Is there a complete gap above band 2 of a rectangular lattice with plane group pg?

An atom in the infinite continuum has H = −∇² + V with

V = −0.8 cos x − 0.6 sin x sin y − 0.6 sin 2y.

The coordinates are the phases bᵢ·r of the cell's reciprocal basis, so ∇² = ∂x² + 0.75∂y², with energies in units of ħ²b₁²/2m. Reciprocal vectors G = (h, j) have integer entries, and |G|² = h² + 0.75j². Bound Δ = min E₃(k) − max E₂(k), over the whole Brillouin zone of the primitive cell.

Bounds are rounded outwards (lower ones down, upper ones up), and squared distances are rounded up. Percentages and bounds on Δ come from the printed numbers, unless marked “before rounding” or “by slope”.

Term by term V ≥ −(0.8×1 + 0.6×1 + 0.6×1) = −2, and subdividing the cell proves V ≥ v = −1.52. Treated as separate oscillators (uncertified), the wells give Δ ≈ 1.3.

well at (in units of π) | per primitive cell | V | curvatures κ | quanta √(2κ) | lowest level
(0.17, 0.28) | 2 | −1.51 | 0.844, 2.02 | 1.30, 2.01 | 0.15

Symmetry and time reversal leave 1/4 of the zone, a quadrilateral with corners Γ = (0, 0), Y = (0, 1/2), X = (1/2, 0) and S = (1/2, 1/2), where |k|² ≤ 7/16. Plane waves up to a cutoff give upper bounds. On the rest H(k) ≥ d(G) = (|G| − |k|max)² − 1.52. If every d exceeds 1.1, subtracting Σ V|G⟩⟨G|V/(d − 1.1) over them (Schur) gives a lower matrix, whose levels below 1.1 are lower bounds at every k. Where a coarse search puts the edges, the two matrices give:

G² up to | waves | least d | E₂ at X | E₃ at X
3 | 11 | (√4 − 0.661)² − 1.52 ≈ 0.3 | ≤ 0.189, no lower bound | ≤ 0.573, no lower bound
6.75 | 23 | (√7 − 0.661)² − 1.52 ≈ 2.4 | [0.084, 0.128] | [0.495, 0.508]
13 | 51 | (√15.75 − 0.661)² − 1.52 ≈ 9.4 | [0.116281, 0.116326] | [0.503743, 0.503758]

With 51 waves, the symmetry points and corners show that Δ ≤ 0.504 − 0.116 = 0.388:

k | levels for V = 0 | lower bands, roughly | E₂ | E₃
Γ | 0, 3/4 (×2) | −0.36 | [0.103, 0.104] | [0.657, 0.658]
Y | 3/16 (×2), 19/16 (×4) | −0.20 | [−0.198, −0.197] | [0.981, 0.982]
X | 1/4 (×2), 1 (×4) | −0.32 | [0.116, 0.117] | [0.503, 0.504]
S | 7/16 (×4) | −0.16 | [−0.157, −0.156] | [0.647, 0.648]

In between, use that H(k) − |k|² is affine in k. Cut the domain into six cells and freeze the two lowest states of each centre. Their top Ritz value is at least E₂ and convex in k, so the corners prove E₂ ≤ 0.215:

corners | top Ritz value there
Γ, (0, 1/4), (1/4, 1/4) | 0.176, −0.002, 0.030
Γ, X, (1/4, 1/4) | 0.187, 0.215, 0.054
(0, 1/4), Y, (1/4, 1/4) | −0.008, −0.178, 0.026
(1/4, 1/4), Y, S | 0.013, −0.135, −0.072
(1/4, 1/4), X, (1/2, 1/4) | 0.049, 0.190, 0.032
(1/4, 1/4), (1/2, 1/4), S | 0.035, 0.028, −0.126

For E₃, cut the domain afresh, and in each cell add to the lower matrix a large multiple of the projector on the centre's two lowest states. That has rank two, so the least eigenvalue μ is still at most E₃. For any point c, μ − |k − c|² is concave in k, so its least value at the corners bounds the whole cell. With rounded entries this gives E₃ ≥ 0.470:

corners | μ there | c | squared distance to c | least difference
Γ, Y, (1/4, 1/4) | 0.565, 0.959, 0.622 | (0.06, 0.06) | 0.007, 0.149, 0.064 | 0.558
Γ, (1/4, 0), (1/4, 1/4) | 0.635, 0.567, 0.620 | (1/4, 0) | 0.063, 0, 0.047 | 0.567
(1/4, 0), X, (1/4, 1/4) | 0.566, 0.470, 0.603 | X | 0.063, 0, 0.110 | 0.470
(1/4, 1/4), Y, S | 0.633, 0.930, 0.569 | (0.45, 0.45) | 0.070, 0.205, 0.005 | 0.563
(1/4, 1/4), X, (1/2, 1/4) | 0.598, 0.477, 0.519 | (0.5, 0.01) | 0.106, 0.001, 0.044 | 0.475
(1/4, 1/4), (1/2, 1/4), S | 0.609, 0.519, 0.624 | (1/2, 1/4) | 0.063, 0, 0.047 | 0.519

Conversely, E₂ ≥ 0.116281 at X and E₃ ≤ 0.503758 there too, so Δ ≤ 0.387477. The slack is the distance to that, as a share of its size. Now bisect the worst cell repeatedly, each half keeping its parent's bound if that is better. Here the corner values and distances aren't rounded. For comparison, the last column uses only that √(E + 1.52) has slope at most 1 in k, with at least as many cells.

cells | max E₂ ≤ | min E₃ ≥ | Δ ≥ | slack | time | Δ ≥, by slope
2 + 2 | 0.280 | 0.418 | 0.138 | 64% | 14 ms | −1.462
6 + 6 | 0.215 | 0.470 | 0.255 | 34% | 54 ms | −0.598
24 + 24 | 0.127 | 0.503 | 0.376 | 3.0% | 0.2 s | −0.071
100 + 100 | 0.11642 | 0.50374 | 0.38732 | 0.041% | 1.1 s | 0.223
400 + 100 | 0.116326 | 0.503743 | 0.387417 | 0.015% | 2.6 s | 0.330

So 0.387417 ≤ Δ ≤ 0.387477, and the gap is complete. Before rounding, the cutoff's uncertainty in the two levels behind the upper bound makes up nearly all of this interval. Discarding the cells whose bounds rule them out puts the maximum within 0.11 of X and the minimum within 0.022 of X, up to symmetry. The oscillator estimate is about 3.4 times the gap.

The same proof at other depths gives:

V scaled by | max E₂ | min E₃ | Δ
0.25 | [0.651, 0.652] | [0.474, 0.476] | [−0.178, −0.175]
0.5 | [0.498, 0.499] | [0.506, 0.507] | [0.007, 0.009]
0.75 | [0.317, 0.318] | [0.521, 0.522] | [0.203, 0.205]
1 | [0.116281, 0.116326] | [0.503743, 0.503758] | [0.387417, 0.387477]

The gap opens between 0.25 and 0.5 times this depth.